Three quarks of masses 5, 8 and 15 with linear forces alone

In the 3D continuum (ħ = 1), with no exchange symmetry imposed, H = p₁²/10 + p₂²/16 + p₃²/30 + Σ rᵢⱼ. Bound the lowest energy E at zero total momentum.

Final and intermediate bounds are rounded outwards (lower ones down, upper ones up), with their coefficients rounded in the safe direction. Gaps come from the printed numbers.

1. Sharing the kinetic energy. Each of these momenta is conjugate to its pair's separation, and is squared using p₁ + p₂ + p₃ = 0:
k₁₂ = 0.6p₁ − 0.4p₂, k₁₂² = 0.6p₁² + 0.4p₂² − 0.24p₃²
k₁₃ = 2p₁/3 − p₃/3, k₁₃² = 2p₁²/3 − 2p₂²/9 + p₃²/3
k₂₃ = 0.6p₂ − 0.4p₃, k₂₃² = −0.24p₁² + 0.6p₂² + 0.4p₃²
The kinetic energy is at least 0.0987k₁₂² + 0.0865k₁₃² + 0.0704k₂₃², term by term:
p₁²: 0.6·0.0987 + (2/3)·0.0865 − 0.24·0.0704 ≤ 0.1
p₂²: 0.4·0.0987 − (2/9)·0.0865 + 0.6·0.0704 ≤ 1/16
p₃²: −0.24·0.0987 + (1/3)·0.0865 + 0.4·0.0704 ≤ 1/30

2. The pairs. H is at least the sum of three pair Hamiltonians, each its ak² plus its potential. If φu > 0 and Q = r(h − ε)(φu)/φ ≥ 0, then h ≥ ε, by Barta's inequality. The polynomial u is the series solution of Q = 0, cut off and rounded down.
As 0.0987 ≥ 1/10.2, pair 12 is at least h/10.2, with h = −∇² + 10.2r.
ε = 10.69, φ = exp(−4.1r): Q = −ru″ − (2 − 8.2r)u′ + (8.2 − 27.5r + 10.2r²)u.
Then u = 1 + 4.1r + 6.62r² + 5.02r³ gives Q ≥ 0.02r + 0.062r² + 24.42r³ − 70.53r⁴ + 51.20r⁵ ≥ 0, as 70.53² ≤ 4·24.42·51.20.
As 0.0865 ≥ 1/11.6, pair 13 is at least h/11.6, with h = −∇² + 11.6r.
ε = 11.79, φ = exp(−5r): Q = −ru″ − (2 − 10r)u′ + (10 − 36.79r + 11.6r²)u.
Then u = 1 + 5r + 10.53r² + 11.96r³ + 7.450r⁴ gives Q ≥ 0.03r + 0.03r² + 0.0013r³ + 54.639r⁴ − 135.35r⁵ + 86.42r⁶ ≥ 0, as 135.35² ≤ 4·54.639·86.42.
As 0.0704 ≥ 1/14.3, pair 23 is at least h/14.3, with h = −∇² + 14.3r.
ε = 13.4, φ = exp(−4.6r): Q = −ru″ − (2 − 9.2r)u′ + (9.2 − 34.56r + 14.3r²)u.
Then u = 1 + 4.6r + 8.34r² + 7.12r³ gives Q ≥ 0.04r + 0.068r² + 39.56r³ − 126.9r⁴ + 101.8r⁵ ≥ 0, as 126.9² ≤ 4·39.56·101.8.
So E ≥ 10.69/10.2 + 11.79/11.6 + 13.4/14.3 ≥ 3.001.

3. A Gaussian. Take ψ = exp(−(2r₁₂² + 3r₁₃² + 4r₂₃²)/2), and read its coefficients as conductances, with Laplacian
L = [5, −2, −3; −2, 6, −4; −3, −4, 7].
With node 3 grounded, its inverse is [6, 2; 2, 5]/26.
The resistances Rᵢⱼ are 7 (12), 6 (13) and 5 (23), over 26. Each component of rᵢⱼ has the variance Rᵢⱼ/2, so ⟨r⟩ = 2√(R/π) and ⟨1/r⟩ = 2/√(πR), while ⟨pᵢ²⟩ = 3Lᵢᵢ/2. The kinetic energy is (3/4)(5/5 + 6/8 + 7/15) = 1.6625, and Σ⟨r⟩ = 2(√7 + √6 + √5)/√(26π) ≤ 1.6224.

4. The upper bound. Stretching that state by t gives ⟨H⟩ ≤ 1.6625/t² + 1.6224t. At t = 1.27, E ≤ 3.092.

Result: 3.001 ≤ E ≤ 3.092. The gap is 8.8% of the trial state's kinetic energy, 1.6625/1.27² ≈ 1.03. Exact pair levels, which guided each ε, would give 3.074, and a basis of Gaussians gives 3.084 (both uncertified).

Second case. With no exchange symmetry imposed, H = p₁²/10 + p₂²/16 + p₃²/30 + Σ (rᵢⱼ − 1/(4rᵢⱼ)).

1. Sharing the kinetic energy. As in the last case.

2. The pairs.
As 0.0987 ≥ 1/10.2, pair 12 is at least h/10.2, with h = −∇² − 2.55/r + 10.2r.
ε = 5.51, φ = exp(−4.7r): Q = −ru″ − (2 − 9.4r)u′ + (6.85 − 27.6r + 10.2r²)u.
Then u = 1 + 3.425r + 4.676r² + 2.967r³ gives Q ≥ 0.00025r + 0.0054r² + 9.8707r³ − 34.194r⁴ + 30.263r⁵ ≥ 0, as 34.194² ≤ 4·9.8707·30.263.
As 0.0865 ≥ 1/11.6, pair 13 is at least h/11.6, with h = −∇² − 2.9/r + 11.6r.
ε = 5.40, φ = exp(−5r): Q = −ru″ − (2 − 10r)u′ + (7.1 − 30.4r + 11.6r²)u.
Then u = 1 + 3.55r + 5.05r² + 3.37r³ gives Q ≥ 0.005r + 0.095r² + 12.68r³ − 43.87r⁴ + 39.09r⁵ ≥ 0, as 43.87² ≤ 4·12.68·39.09.
As 0.0704 ≥ 1/14.3, pair 23 is at least h/14.3, with h = −∇² − 3.575/r + 14.3r.
ε = 4.7, φ = exp(−4.7r): Q = −ru″ − (2 − 9.4r)u′ + (5.825 − 26.79r + 14.3r²)u.
Then u = 1 + 2.91r + 2.91r² gives Q ≥ 0.005 + 0.05475r + 7.999r² − 36.35r³ + 41.61r⁴ ≥ 0, as 36.35² ≤ 4·7.999·41.61.
So E ≥ 5.51/10.2 + 5.40/11.6 + 4.7/14.3 ≥ 1.334.

3. A Gaussian. Take ψ = exp(−(2r₁₂² + 3r₁₃² + 4r₂₃²)/2), and read its coefficients as conductances, with Laplacian
L = [5, −2, −3; −2, 6, −4; −3, −4, 7].
With node 3 grounded, its inverse is [6, 2; 2, 5]/26.
The resistances Rᵢⱼ are 7 (12), 6 (13) and 5 (23), over 26. The kinetic energy is (3/4)(5/5 + 6/8 + 7/15) = 1.6625, Σ⟨1/r⟩ = 2√(26/π)·(1/√7 + 1/√6 + 1/√5) ≥ 7.0966, and Σ⟨r⟩ = 2(√7 + √6 + √5)/√(26π) ≤ 1.6224.

4. The upper bound. Stretching that state by t gives ⟨H⟩ ≤ 1.6625/t² + 1.6224t − 1.7741/t. At t = 1, E ≤ 1.511.

Result: 1.334 ≤ E ≤ 1.511. The gap is 10.7% of the trial state's kinetic energy, 1.6625/1² ≈ 1.66. Exact pair levels would give 1.395, and a basis of Gaussians gives 1.436 (both uncertified).